A band-filling lower bound for the Hubbard model on the kagome lattice at n = 4/3

Spin-½ electrons move on an infinite two-dimensional lattice with sites A, B and C in each cell. Each cell's bonds, with the far end's cell offset in brackets, are A–B, A–C, B–C, B–A(1,0), C–A(0,1), B–C(1,−1). Each site has four bonds.

  H = −Σ_bonds t T_ij + Σ_sites U d_i,

with T_ij = Σ_σ (c†_iσ c_jσ + h.c.), n_i = n_i↑ + n_i↓ and d_i = n_i↑ n_i↓. Here t = 1 and U = 4. There are n = 4/3 electrons per site, or 4 per cell, and e is the ground-state energy per site. How well does Pauli's principle for the Hubbard operators bound e?

Bounds are rounded outwards (lower ones down, upper ones up). Gaps and percentages come from the printed numbers.

All sites are equivalent, so a ground state averaged over lattice symmetries and spin rotations has ⟨n_iσ⟩ = 2/3. Split c_σ into ξ_σ = c_σ(1 − n_−σ) and η_σ = c_σ n_−σ. Their mean anticommutators are 1/3 and 2/3, with no cross term. On a site Σ_σ η†η = 2d and ξ†η = 0, so for any μ and λ, H − μN is a quadratic form in (ξ, η). Each level ε of the hopping matrix gives it the block [[ε − μ, ε − λ], [ε − λ, ε − μ + 2]]. Since 0 ≤ A†A ≤ {A, A†} for any sum A of these operators, the matching block of occupations lies between 0 and diag(1/3, 2/3). Its least energy f is the sum of the negative eigenvalues of that diagonal matrix times the form's block. They solve E² − τE + D = 0, with τ the product's trace and D its determinant. With both spins,
  e ≥ (4/3)μ + 2 avg f(ε),
where avg is the mean over the levels.

At wave vector k the levels solve ε³ − (6 + 2 cos k₁ + 2 cos k₂ + 2 cos(k₁ − k₂))ε + 4 + 4 cos k₁ + 4 cos k₂ + 4 cos(k₁ − k₂) = 0. Let w sum the products of t over the walks of j steps from A to each site. By j:
    1: 1 on B(−1,0), C(0,−1), B, C. Σw² = 4.
    2: 4 on A; 1 on A(−1,0), B(−1,0), C(−1,0), B(−1,1), A(0,−1), B(0,−1), C(0,−1), B, C, A(0,1), C(1,−1), A(1,0). Σw² = 28.
    3: 7 on 4 sites; 4 on A; 2 on 10 sites; 1 on 12 sites. Σw² = 264.
    4: 28 on A; 15 on 4 sites; 12 on 4 sites; 11 on 4 sites; 6 on A(−1,1), A(1,−1); 4 on 8 sites; 3 on 4 sites; 2 on A(−1,−1), A(1,1); 1 on 16 sites. Σw² = 3004.
    5: 66 on 4 sites; 60 on A; 36 on 4 sites; 34 on 4 sites; 32 on A(−1,1), A(1,−1); 20 on 8 sites; 17 on 4 sites; 8 on A(−1,−1), A(1,1); 6 on 4 sites; 5 on 8 sites; 4 on 4 sites; 2 on 10 sites; 1 on 12 sites. Σw² = 37824.
    6: 264 on A; 196 on 4 sites; 152 on 4 sites; 139 on 4 sites; 112 on A(−1,1), A(1,−1); 79 on 8 sites; 63 on 4 sites; 44 on A(−1,−1), A(1,1); 32 on 4 sites; 29 on 8 sites; 24 on 4 sites; 12 on A(−2,2), A(2,−2); 11 on 8 sites; 7 on 8 sites; 5 on 4 sites; 3 on 4 sites; 2 on 8 sites; 1 on 16 sites. Σw² = 502784.
The moment M_j = avg ε^j is (−1)^j w at the start, and M_2j = Σw². These and longer walks give M_1 = 0, M_2 = 4, M_3 = −4, M_4 = 28, M_5 = −60, M_6 = 264, M_7 = −784 and M_8 = 3004.

A site's |t| add up to 4, so x = ε/4 lies in [−1, 1], and any polynomial p(x) ≤ f there gives a bound. It suffices that p ≤ 0, p ≤ τ and p² − τp + D ≥ 0, which exact root isolation confirms. The mean of x^j is M_j/4^j, shown rounded where it is long.
  μ = 2.2, λ = 1: τ = ε − 13/15, D = −(4/45)ε − 28/225, p = −1.835x² + 2.632x − 1.122, and 44/15 + 2(−1.122 − 1.835 × 0.25) gives e ≥ −0.2282.
  μ = 3, λ = 1.8: τ = ε − 5/3, D = −(4/45)ε − 4/75, p = −0.911x⁴ − 1.659x³ − 1.012x² + 3.747x − 1.699, and 4 + 2(−1.699 − 1.012 × 0.25 − 1.659 × (−0.0625) − 0.911 × 0.10938) gives e ≥ 0.1040.
  μ = 3, λ = 1.7: τ = ε − 5/3, D = −(2/15)ε + 11/450, p = 1.34x⁶ + 1.548x⁵ − 1.522x⁴ − 2.717x³ − 1.082x² + 3.902x − 1.67, and 4 + 2(−1.67 − 1.082 × 0.25 − 2.717 × (−0.0625) − 1.522 × 0.10938 + 1.548 × (−15/256) + 1.34 × 33/512) gives e ≥ 0.1170.
For the last, with each entry rounded from its exact value:
ε | τ | D | roots | f | p
−4 | −5.6667 | 0.5578 | −5.5665, −0.1002 | −5.6667 | −5.6670
−3 | −4.667 | 0.424 | −4.574, −0.093 | −4.667 | −4.669
−2 | −3.6667 | 0.2911 | −3.5855, −0.0812 | −3.6667 | −3.6744
−1 | −2.667 | 0.158 | −2.606, −0.061 | −2.667 | −2.678
0 | −1.667 | 0.024 | −1.652, −0.015 | −1.667 | −1.670
1 | −0.667 | −0.109 | −0.802, 0.136 | −0.802 | −0.809
2 | 0.333 | −0.242 | −0.353, 0.686 | −0.353 | −0.355
3 | 1.333 | −0.376 | −0.239, 1.572 | −0.239 | −0.374
4 | 2.333 | −0.509 | −0.201, 2.534 | −0.201 | −0.201

Upper bounds come from trial states. Uncorrelated sites, filled at random so as to minimize just the on-site terms, have energy 4/3. A Hartree–Fock state in a tripled cell (local spins up to 0.25, hardly any net spin) gives e ≤ 0.3784. Separate strips holding 8/9 of the bonds, in matrix-product states of bond dimension 120, give e ≤ 0.3780. A gap is the distance from a lower bound to 0.3780, relative to the energy 4/3 − 0.3780 ≈ 0.9553 gained over the uncorrelated sites.

Higher degrees use longer walks:
highest degree allowed | μ | λ | lower bound | gap | seconds
2 | 2.2 | 1 | −0.2282 | 63% | 0.1
4 | 3 | 1.8 | 0.1040 | 29% | 0.1
6 | 3 | 1.7 | 0.1170 | 27% | 0.1
8 | 3.02 | 1.71 | 0.1227 | 27% | 0.1
12 | 3.04 | 1.7 | 0.1244 | 27% | 0.2
16 | 3.03 | 1.7 | 0.1250 | 26% | 0.3
24 | 3.03 | 1.7 | 0.1255 | 26% | 0.8

Bounding the two parts of H separately gives −1.3341 for the free band (at degree 24) and 4/3 for the on-site term, or −0.0008 together, a gap of 40%. The table's last row closes 33% of that. With λ = μ, so that no multiple of ξ†η = 0 is added to H − μ Σ c†c, degree 24 gives −0.4565 in place of 0.1255.

Anderson's bound instead spreads one cell of H − μN over equivalent terms of an operator h on the sites A01 B01 C01 A02 C10 A11, numbered from 1, and takes its lowest level over all particle numbers. Sites are named by position, so B10 is site B of cell (1,0). The best weights, at μ = 4.78, round to
  h = −1.12 T_12 − 0.78 T_13 − 1.15 T_23 − 2.23(T_25 + T_26)/2 − 0.05 T_34 − 0.67 T_56 + 0.78 d_1 + 8.4 d_2 + 1.34 d_3 − 0.02 d_4 + 1.5(d_5 + d_6)/2 − 1.29 n_1 − 8.58 n_2 − 1.8 n_3 + 0.01 n_4 − 2.68(n_5 + n_6)/2.
With 0, 1, 2, … electrons the lowest levels are about 0.00, −9.29, −13.82, −15.92, −17.81, −18.25, −18.640, −18.656, −18.656, −18.652, −18.57, −18.27, −16.68. The proved minimum gives e ≥ [−18.6563 + 4.78 × 4]/3 ≥ 0.1545. A separate certificate, not shown, has less rounded coefficients, and its own minimum over all particle numbers gives 0.1555.
Below, U varies, and new upper bounds are from mean-field states.
U | separate parts | degree 24 | cluster | upper bound
1 | −1.0007 | −0.9384 | −0.9361 | −0.8888
2 | −0.6674 | −0.5726 | −0.5644 | −0.4454
4 | −0.0008 | 0.1255 | 0.1555 | 0.3780
8 | 1.3326 | 1.4814 | 1.5494 | 1.8086
16 | 3.9993 | 4.1614 | 4.2713 | 4.4752
The cluster beats the degree-24 bound in every row.

Result: 0.1555 ≤ e ≤ 0.3780, a gap of 23%. The lower bound comes from the separate certificate for the cluster.